A sum of squares for three coupled anharmonic coordinates

(a) A particle in three dimensions has H = −∇² + V with V = 4x⁴ + 4x²y² + x²z²/4 + y⁴ + 4y²z² + z⁴/2 + y²/2 + z² (ħ²/2m = 1). E₀ is its lowest energy. Enclose E₀ between a sum of squares and a Gaussian.
(b) As in (a), with V = 4x⁴ + 4x²y² + x²z²/4 + y⁴ + 4y²z² + 2z⁴ + y²/2 + z².
(c) As in (a), with V = 4x⁴ + 4x²y² + x²z²/4 + y⁴ + 4y²z² + 4z⁴ + y²/2 + z².

Bounds are rounded outwards (lower ones down, upper ones up). Gaps and percentages come from the rounded numbers as printed.

(a) For any real vector field W, H = ΣAᵢ†Aᵢ + U with Aᵢ = ∂ᵢ + Wᵢ and U = V + div W − |W|². So E₀ ≥ min U.

W = (3x/2, 3y/2, 3z/2) has div W = 9/2 and |W|² = 9x²/4 + 9y²/4 + 9z²/4, so
  U = 4x⁴ + 4x²y² + x²z²/4 + y⁴ + 4y²z² + z⁴/2 − 9x²/4 − 7y²/4 − 5z²/4 + 9/2
    = 4(x² + y²/4 + z²/32 − 9/32)² + (3/4)(y² + 5z²/8 − 19/24)² + (13/64)(z² − 14/13)² + 2x²y² + 3y²z² + 8681/2496
and E₀ ≥ 8681/2496 > 3.47.

W = (15x/8, 3y/2, 5z/4) has div W = 37/8 and |W|² = 225x²/64 + 9y²/4 + 25z²/16, so
  U = 4x⁴ + 4x²y² + x²z²/4 + y⁴ + 4y²z² + z⁴/2 − 225x²/64 − 7y²/4 − 9z²/16 + 37/8
    = 4(x² + 3y²/8 + z²/32 − 225/512)² + (7/16)(y² + 29z²/28 − 221/448)² + (3/112)(z² − 5/48)² + x²y² + 3y²z² + 11507/3072
and E₀ ≥ 11507/3072 > 3.74.

Upper bound. Let ψ² be Gaussian with variances (α, β, δ) and mean 0, so that its kinetic energy is 1/(4α) + 1/(4β) + 1/(4δ). Here ⟨V⟩ = 12α² + 4αβ + αδ/4 + 3β² + 4βδ + 3δ²/2 + β/2 + δ. With α = 1/5, β = 3/10 and δ = 3/10, E₀ ≤ (5/4 + 5/6 + 5/6) + (12/25 + 6/25 + 3/200 + 27/100 + 9/25 + 27/200 + 3/20 + 3/10) = 73/15 < 4.87.

So 3.74 ≤ E₀ ≤ 4.87, a gap of 24% of the zero-point energy. Numerically (uncertified) E₀ ≈ 4.768. On the same scale the lower bounds 3.47 and 3.74 miss it by 27% and 22%, and the upper by 2.1%.

(b) W = (3x/2, 3y/2, 3z/2) has div W = 9/2 and |W|² = 9x²/4 + 9y²/4 + 9z²/4, so
  U = 4x⁴ + 4x²y² + x²z²/4 + y⁴ + 4y²z² + 2z⁴ − 9x²/4 − 7y²/4 − 5z²/4 + 9/2
    = 4(x² + 3y²/8 − 3z²/32 − 9/32)² + (7/16)(y² + 41z²/28 − 29/28)² + (115/112)(z² − 3/46)² + x²y² + x²z² + 3y²z² + 5461/1472
and E₀ ≥ 5461/1472 > 3.70.

W = (2x, 5y/3, 5z/3) has div W = 16/3 and |W|² = 4x² + 25y²/9 + 25z²/9, so
  U = 4x⁴ + 4x²y² + x²z²/4 + y⁴ + 4y²z² + 2z⁴ − 4x² − 41y²/18 − 16z²/9 + 16/3
    = 4(x² + 13y²/32 + z²/32 − 1/2)² + (87/256)(y² + 179z²/87 − 752/783)² + (97/174)(z² − 5/18)² + 3x²y²/4 + 5y²z²/2 + 859/216
and E₀ ≥ 859/216 > 3.97.

Upper bound. Here ⟨V⟩ = 12α² + 4αβ + αδ/4 + 3β² + 4βδ + 6δ² + β/2 + δ. With α = 1/5, β = 3/10 and δ = 1/5, E₀ ≤ (5/4 + 5/6 + 5/4) + (12/25 + 6/25 + 1/100 + 27/100 + 6/25 + 6/25 + 3/20 + 1/5) = 1549/300 < 5.17.

So 3.97 ≤ E₀ ≤ 5.17, a gap of 24% of the zero-point energy. Numerically (uncertified) E₀ ≈ 5.057. On the same scale the lower bounds 3.70 and 3.97 miss it by 27% and 21%, and the upper by 2.2%.

(c) W = (3x/2, 3y/2, 3z/2) has div W = 9/2 and |W|² = 9x²/4 + 9y²/4 + 9z²/4, so
  U = 4x⁴ + 4x²y² + x²z²/4 + y⁴ + 4y²z² + 4z⁴ − 9x²/4 − 7y²/4 − 5z²/4 + 9/2
    = 4(x² + y²/4 − 3z²/32 − 9/32)² + (3/4)(y² + 35z²/24 − 19/24)² + (455/192)(z² + 2/35)² + 2x²y² + x²z² + 2y²z² + 8301/2240
and E₀ ≥ 8301/2240 > 3.70.

W = (11x/6, 5y/3, 13z/6) has div W = 17/3 and |W|² = 121x²/36 + 25y²/9 + 169z²/36, so
  U = 4x⁴ + 4x²y² + x²z²/4 + y⁴ + 4y²z² + 4z⁴ − 121x²/36 − 41y²/18 − 133z²/36 + 17/3
    = 4(x² + 3y²/8 + z²/32 − 121/288)² + (7/16)(y² + 11z²/4 − 293/252)² + (11/16)(z² − 19/33)² + x²y² + 3y²z²/2 + 25829/6237
and E₀ ≥ 25829/6237 > 4.14.

Upper bound. Here ⟨V⟩ = 12α² + 4αβ + αδ/4 + 3β² + 4βδ + 12δ² + β/2 + δ. With α = 1/5, β = 3/10 and δ = 1/5, E₀ ≤ (5/4 + 5/6 + 5/4) + (12/25 + 6/25 + 1/100 + 27/100 + 6/25 + 12/25 + 3/20 + 1/5) = 1621/300 < 5.41.

So 4.14 ≤ E₀ ≤ 5.41, a gap of 24% of the zero-point energy. Numerically (uncertified) E₀ ≈ 5.313. On the same scale the lower bounds 3.70 and 4.14 miss it by 30% and 22%, and the upper by 1.8%.